Density-matrix bounds for carbon monosulfide (CS) as its bond stretches, (10e, 8o)

The bond length is set to r = 1.3, 1.54, 1.8, 2.2, 2.6, 3.1 and 3.9 Å. At each point H is the Coulomb Hamiltonian of 10 electrons in the 8 natural orbitals of a ¹A₁ CASSCF/def2-SVP solution, with 6 inner orbitals (4 a₁, 1 b₁, 1 b₂) kept full. This finite model is defined by its integrals in double precision, and its lower bounds say nothing about the continuum.

Orbitals at 1.54 Å (C2v labels; main atomic weights):
1 (a₁): mainly s (σ); S 3s 84%, C 2s 10%
2 (a₁): σ; C 2s 61%, S 3p 35%
3 (a₁): σ; C 2p 60%, S 3p 25%
4 (b₁), 5 (b₂): π; S 3p 69%, C 2p 30%
6 (b₁), 7 (b₂): π*; C 2p 69%, S 3p 30%
8 (a₁): σ*; S 3p 36%, C 2p 29%

E(r) is H's lowest singlet eigenvalue, in millihartree (mEh) from −435.160 hartree. The correlation energy will mean its depth below the restricted Hartree–Fock solution of H that is reached from Φ, the closed-shell determinant of these orbitals with most weight in that state. How do the lower bounds hold up along this path, and do MP2 or coupled cluster fall below them?

Energy bounds are rounded outwards (lower ones down, upper ones up), and MP2, CCSD and CCSD(T) energies towards E. The bounds' gaps, and the percentages that follow, come from the printed numbers.

⟨H⟩ is linear in the one- and two-electron density matrices (the moments), so its minimum under conditions that every state obeys is a lower bound, here certified in interval arithmetic. The minimizing moments are called the optimum. With annihilators a, occupations n = a†a and their total N, ⟨B†B⟩ ≥ 0 for any linear combination B of monomials aa (D), a†a† (Q) or a†a (G). For aaa (T1) or a†aa (T2), the three-electron terms cancel in ⟨B†B + BB†⟩ ≥ 0. The moments are spin-invariant, and obey the sum rules ⟨X(N − 10)⟩ = ⟨XS_z⟩ = 0 for X = 1 or a†a.

Full CI gives the trial state Ψ (¹A₁), which is numerically exact, so the gaps below are the lower bounds' own slack.
r | natural occupations | weight of Φ | correlation energy | E ≤
1.3 Å | 2.00 1.99 1.98 1.96 1.96 0.05 0.05 0.02 | 0.94 | 90.1 | −8.025
1.54 Å | 2.00 1.97 1.97 1.94 1.94 0.07 0.07 0.03 | 0.91 | 108 | −109.631
1.8 Å | 2.00 1.97 1.95 1.91 1.91 0.11 0.11 0.05 | 0.87 | 134 | −71.790
2.2 Å | 2.00 1.96 1.88 1.82 1.82 0.20 0.20 0.12 | 0.76 | 176 | 26.53
2.6 Å | 2.00 1.96 1.75 1.64 1.64 0.37 0.37 0.26 | 0.55 | 186 | 92.02
3.1 Å | 2.00 1.95 1.54 1.42 1.42 0.60 0.60 0.48 | 0.19 | 181 | 125.64
3.9 Å | 2.00 2.00 1.95 1.02 1.02 0.98 0.98 0.05 | 0.19 | 188 | 135.711

Lower bounds, with each gap as a share of the correlation energy:
r | DQ | DQG | DQG+T1 | DQG+T1+T2
1.3 Å | −410 (446%) | −16.97 (9.9%) | −13.68 (6.3%) | −8.469 (0.49%)
1.54 Å | −635 (486%) | −120.11 (9.7%) | −116.67 (6.5%) | −110.343 (0.66%)
1.8 Å | −785 (532%) | −85.47 (10%) | −81.00 (6.9%) | −73.116 (0.99%)
2.2 Å | −985 (575%) | 6.3 (11%) | 10.78 (8.9%) | 23.00 (2.0%)
2.6 Å | −1140 (662%) | 68.2 (13%) | 70.6 (12%) | 85.92 (3.3%)
3.1 Å | −1276 (774%) | 108.27 (9.6%) | 109.22 (9.1%) | 121.89 (2.1%)
3.9 Å | −1450 (843%) | 129.96 (3.1%) | 131.06 (2.5%) | 135.648 (0.034%)
mean seconds | 0.1 | 0.2 | 0.5 | 2.7

Next is the DQG optimum, uncertified. An eigenvalue is the least value of a condition's mean square over B with coefficients of norm 1 (– if above −10⁻⁵). At 2.6 Å, 3.1 Å and 3.9 Å another singlet is so close that the optimum may resemble a mixture of states.
r | DQG gap | largest difference from Ψ's occupations | T1 eigenvalue | T2 eigenvalue | gap closed by T1
1.3 Å | 8.945 | 0.011 | −0.0056 | −0.0097 | 37%
1.54 Å | 10.479 | 0.017 | −0.0085 | −0.016 | 33%
1.8 Å | 13.68 | 0.027 | −0.014 | −0.022 | 33%
2.2 Å | 20.23 | 0.040 | −0.019 | −0.030 | 22%
2.6 Å | 23.82 | 0.036 | −0.027 | −0.047 | 10%
3.1 Å | 17.37 | 0.057 | −0.027 | −0.084 | 5.5%
3.9 Å | 5.751 | 0.059 | −0.048 | −0.084 | 19%

At 1.54 Å, Ψ has the leading weights |22222000⟩ 0.915, |22211110⟩ 0.019, |22202200⟩ 0.013 (digits are occupations of that point's natural orbitals, in order). The DQG optimum violates T2, for example on orbitals 2, 3 [σ] and 8 [σ*]. Take B₁ = a†₃↓a₈↑a₂↑ and B₂ = a†₂↓a₈↑a₂↑ (braces are anticommutators).
rounded mean of | Ψ | DQG
{B₁†, B₁} = n₂↑(1−n₃↓)n₈↑ + (1−n₂↑)n₃↓(1−n₈↑) = n₃↓ − n₂↑n₃↓ + n₂↑n₈↑ − n₃↓n₈↑ | 0.0101 | 0.0099
{B₂†, B₂} = n₂↑(1−n₂↓)n₈↑ + (1−n₂↑)n₂↓(1−n₈↑) | 0.0025 | 0.0009
{B₁†, B₂} = −[n₂↑n₈↑ − (1−n₂↑)(1−n₈↑)]a†₂↓a₃↓ = (1 − n₂↑ − n₈↑)a†₂↓a₃↓ | 0.0046 | 0.0057
In the last column the cross term's size exceeds the Cauchy–Schwarz limit √(0.0099×0.0009) = 0.0030. For B = B₁ − 2B₂, ⟨B†B + BB†⟩ = 0.0099 + 4×0.0009 − 4×0.0057 = −0.0093, against 0.0017 in Ψ. Alone, this 2×2 block gives E ≥ −119.85, closing 2.5% of the gap.

That optimum also violates T1, for example on orbitals 2, 3 [σ] and 6, 7 [π*]. Take B₁ = a₇↑a₆↑a₃↓ and B₂ = a₇↑a₆↑a₂↓.
rounded mean of | Ψ | DQG
{B₁†, B₁} = n₃↓n₆↑n₇↑ + (1−n₃↓)(1−n₆↑)(1−n₇↑) = 1 − n₃↓ − n₆↑ − n₇↑ + n₃↓n₆↑ + n₃↓n₇↑ + n₆↑n₇↑ | 0.0098 | 0.0131
{B₂†, B₂} = n₂↓n₆↑n₇↑ + (1−n₂↓)(1−n₆↑)(1−n₇↑) | 0.0065 | 0.0037
{B₁†, B₂} = [n₆↑n₇↑ − (1−n₆↑)(1−n₇↑)]a†₃↓a₂↓ = −(1 − n₆↑ − n₇↑)a†₃↓a₂↓ | 0.0029 | 0.0095
In the last column the cross term's size exceeds the Cauchy–Schwarz limit √(0.0131×0.0037) = 0.0070. For B = B₁ − 2B₂, ⟨B†B + BB†⟩ = 0.0131 + 4×0.0037 − 4×0.0095 = −0.0101, against 0.0242 in Ψ. Alone, this 2×2 block gives E ≥ −120.04, closing 0.7% of the gap.

At 2.6 Å, where the DQG gap is largest in mEh, Ψ has the leading weights |22222000⟩ 0.553, |22211110⟩ 0.057, |22220020⟩ 0.055. The DQG optimum violates T2, for example on orbitals 2 [C 2sσ], 4 [π] and 6 [π*]. Take B₁ = a†₂↓a₆↑a₂↑ and B₂ = a†₂↓a₄↑a₂↑.
rounded mean of | Ψ | DQG
{B₁†, B₁} = n₂↑(1−n₂↓)n₆↑ + (1−n₂↑)n₂↓(1−n₆↑) = n₂↓ − n₂↑n₂↓ + n₂↑n₆↑ − n₂↓n₆↑ | 0.001 | 0.005
{B₂†, B₂} = n₂↑(1−n₂↓)n₄↑ + (1−n₂↑)n₂↓(1−n₄↑) | 0.001 | −0.003
{B₁†, B₂} = [n₂↑(1−n₂↓) − (1−n₂↑)n₂↓]a†₆↑a₄↑ = (n₂↑ − n₂↓)a†₆↑a₄↑ | 0.000 | 0.010
The last column's −0.003 for B₂ is already impossible, and the cross term makes it worse. For B = B₁ − B₂, ⟨B†B + BB†⟩ = 0.005 − 0.003 − 2×0.010 = −0.018, against 0.002 in Ψ. Alone, this 2×2 block gives E ≥ 68.7, closing 2.1% of the gap.

That optimum also violates T1, for example on orbitals 2 [C 2sσ], 3 [σ] and 8 [σ*]. Take B₁ = a₃↑a₂↓a₂↑ and B₂ = a₈↓a₈↑a₃↑.
rounded mean of | Ψ | DQG
{B₁†, B₁} = n₂↑n₂↓n₃↑ + (1−n₂↑)(1−n₂↓)(1−n₃↑) = 1 − n₂↑ − n₂↓ − n₃↑ + n₂↑n₂↓ + n₂↑n₃↑ + n₂↓n₃↑ | 0.856 | 0.870
{B₂†, B₂} = n₃↑n₈↑n₈↓ + (1−n₃↑)(1−n₈↑)(1−n₈↓) | 0.007 | 0.004
{B₁†, B₂} = [n₃↑ + (1−n₃↑)]a†₂↑a†₂↓a₈↓a₈↑ = a†₂↑a†₂↓a₈↓a₈↑ | −0.054 | −0.096
In the last column the cross term's size exceeds the Cauchy–Schwarz limit √(0.870×0.004) = 0.059. For B = B₁ + 6B₂, ⟨B†B + BB†⟩ = 0.870 + 36×0.004 − 12×0.096 = −0.138, against 0.460 in Ψ. Alone, this 2×2 block gains next to nothing.

At 3.9 Å, Ψ has the leading weights |22211110⟩ 0.243, |22222000⟩ 0.192, |22202200⟩ 0.180. The DQG optimum violates T1, for example on orbitals 4, 5 [π] and 6, 7 [π*]. Take B₁ = a₇↑a₆↓a₆↑ and B₂ = a₆↑a₅↑a₄↓.
rounded mean of | Ψ | DQG
{B₁†, B₁} = n₆↑n₆↓n₇↑ + (1−n₆↑)(1−n₆↓)(1−n₇↑) = 1 − n₆↑ − n₆↓ − n₇↑ + n₆↑n₆↓ + n₆↑n₇↑ + n₆↓n₇↑ | 0.374 | 0.254
{B₂†, B₂} = n₄↓n₅↑n₆↑ + (1−n₄↓)(1−n₅↑)(1−n₆↑) | 0.043 | 0.082
{B₁†, B₂} = [n₆↑ + (1−n₆↑)]a†₆↓a†₇↑a₅↑a₄↓ = a†₆↓a†₇↑a₅↑a₄↓ | 0.124 | 0.164
In the last column the cross term's size exceeds the Cauchy–Schwarz limit √(0.254×0.082) = 0.144. For B = B₁ − 2B₂, ⟨B†B + BB†⟩ = 0.254 + 4×0.082 − 4×0.164 = −0.074, against 0.050 in Ψ. Alone, this 2×2 block gains next to nothing.

MP2, CCSD (iterated from the CISD amplitudes) and CCSD(T) are floating-point values for the same H, on the restricted Hartree–Fock solution that Φ relaxes to. A value below a lower bound is marked with the first rung that shows it. A – means that the method was not run, the reference being too poor, or did not converge. A ? means that the printed bounds do not decide. Unmarked values lie above E.
r | HOMO–LUMO gap (hartree) | MP2 | CCSD | CCSD(T)
1.3 Å | 0.65 | 1.2 | −6.06 | −7.36
1.54 Å | 0.59 | −99.4 | −104.6 | −108.60
1.8 Å | 0.47 | −58.3 | −60.1 | −70.23
2.2 Å | 0.37 | 89.7 | 54.0 | 25.99 ?
2.6 Å | 0.36 | 236.9 | 116.5 | 33.6 < DQG
3.1 Å | 0.36 | 278.2 | – | –
3.9 Å | 0.29 | 295.5 | – | –
CCSD(T) is below this H's exact energy at 2.6 Å, by at least 85.92 − 33.6 = 52.32 mEh (28% of the correlation energy).

One point's lower bound and another's upper bound enclose E(3.9 Å) − E(1.54 Å), which the trial energies put at 245.342.
conditions | at least | at most | width over that
DQG | 129.96 − (−109.631) = 239.591 | 135.711 − (−120.11) = 255.821 | 6.6%
DQG+T1 | 131.06 − (−109.631) = 240.691 | 135.711 − (−116.67) = 252.381 | 4.8%
DQG+T1+T2 | 135.648 − (−109.631) = 245.279 | 135.711 − (−110.343) = 246.054 | 0.32%
DQG proves that 1.54 Å is the lowest of these points in this orbital space, whereas DQ cannot rule out 1.3 Å, 1.8 Å, 2.2 Å, 2.6 Å, 3.1 Å or 3.9 Å.